Certified correlations of the spin-(½, 2, ½) Heisenberg branched chain

Each cell n ∈ ℤ has spins aₙ, bₙ and cₙ of lengths ½, 2 and ½ (ħ = 1), and

H = Σₙ [aₙ·cₙ + cₙ·aₙ₊₁ − aₙ·bₙ].

Bound the mean of O = aₙ·aₙ₊₁, averaged over n, in every ground state, and then other correlations.

Bounds, including those on probabilities, are rounded outwards (lower ones down, upper ones up). Widths and probabilities come from the printed bounds.

The spectrum of O runs from −0.75 to 0.25. A matrix-product state of bond dimension χ = 48 has energy at most U = −1.6939 per cell. A ground state of H is a trial state for H + tΣₙO, so if that operator's energy is at least L(t), then t⟨O⟩ ≥ L(t) − U.

For t = 0.5, that operator is the sum of the translates of

K = 0.4 a₁·c₁ + 0.6 a₂·c₂ + 0.8 c₁·a₂ + 0.2 c₂·a₃ − 0.1 a₁·b₁ − 0.9 a₂·b₂ + 0.3 a₁·a₂ + 0.2 a₂·a₃.

The lowest sectors of K begin at −1.605 for total spin 5/2, −1.619 for 7/2 and −1.6213 for 9/2. So ⟨O⟩ ≥ (−1.622 + 1.6939)/0.5 ≥ 0.143.

Averaged over translations, any state's density matrix on the consecutive sites a₁, b₁, c₁, a₂, b₂, c₂, a₃, b₃ (written a₁…b₃) has equal marginals on its first and last five spins. Minimizing the energy over all such matrices, at round values of t picked with hindsight from the optimization below, gives:

t | L(t) | ⟨O⟩
−1 | −1.929 | ≤ 0.236
−0.5 | −1.811 | ≤ 0.235
−0.2 | −1.7415 | ≤ 0.238
0.2 | −1.6512 | ≥ 0.213
0.5 | −1.586 | ≥ 0.215
1 | −1.565 | ≥ 0.128

With t optimized for each side, and shown rounded, the interval closes as follows. Each row rests on separate certificates, which are not printed. At infinite t, H drops out, which leaves a bound on O alone, such as an end of its spectrum. Widths are fractions of the operator's spectral range.

best cluster tried of each length, by L(0) | L(0) | best t (lower, upper) | ⟨O⟩ | width | time
a₁…c₂ | −1.709 | 0.465, −∞ | 0.203 to 0.25 | 4.7% | 0.3 s
a₁…a₃ | −1.7011 | 0.61, −1.4 | 0.212 to 0.243 | 3.1% | 0.4 s
a₁…b₃ | −1.6960 | 0.40, −0.53 | 0.216 to 0.234 | 1.8% | 4 s

Without any U, a₁…b₃ allows −0.501 to 0.25; with U = −1.49999 (χ = 1), −0.053 to 0.25; with U = −1.673 (χ = 2), 0.183 to 0.248.

The same method bounds other means. The last two columns, from the density matrix that gives L(0) and from the trial state, are uncertified.

operator | spectral range | proved on a₁…b₃ | width | at L(0) | trial state
aₙ·cₙ | 1 | −0.410 to −0.352 | 5.8% | −0.381 | −0.379
aₙ·bₙ | 2.5 | 0.913 to 0.952 | 1.6% | 0.934 | 0.936
bₙ·cₙ | 2.5 | −1.098 to −0.968 | 5.2% | −1.035 | −1.040
bₙ·aₙ₊₁ | 2.5 | 0.874 to 0.929 | 2.2% | 0.904 | 0.899
aₙ·aₙ₊₁ | 1 | 0.216 to 0.234 | 1.8% | 0.226 | 0.221
bₙ·bₙ₊₁ | 10 | 3.858 to 3.992 | 1.3% | 3.965 | 3.954
cₙ·cₙ₊₁ | 1 | 0.202 to 0.234 | 3.2% | 0.220 | 0.211
bₙ·cₙ₊₁ | 2.5 | −0.938 to −0.761 | 7.1% | −0.859 | −0.826
cₙ·aₙ₊₂ | 1 | −0.256 to −0.168 | 8.8% | −0.214 | −0.190

These averages over n have consequences. The spins aₙ and cₙ are entangled for at least some n, as −0.352 < −0.25, the limit for separable states, and form a singlet with mean probability 60.2 to 66.0%. The spins aₙ and bₙ add up to 3/2 with mean probability 1.9 to 3.5%.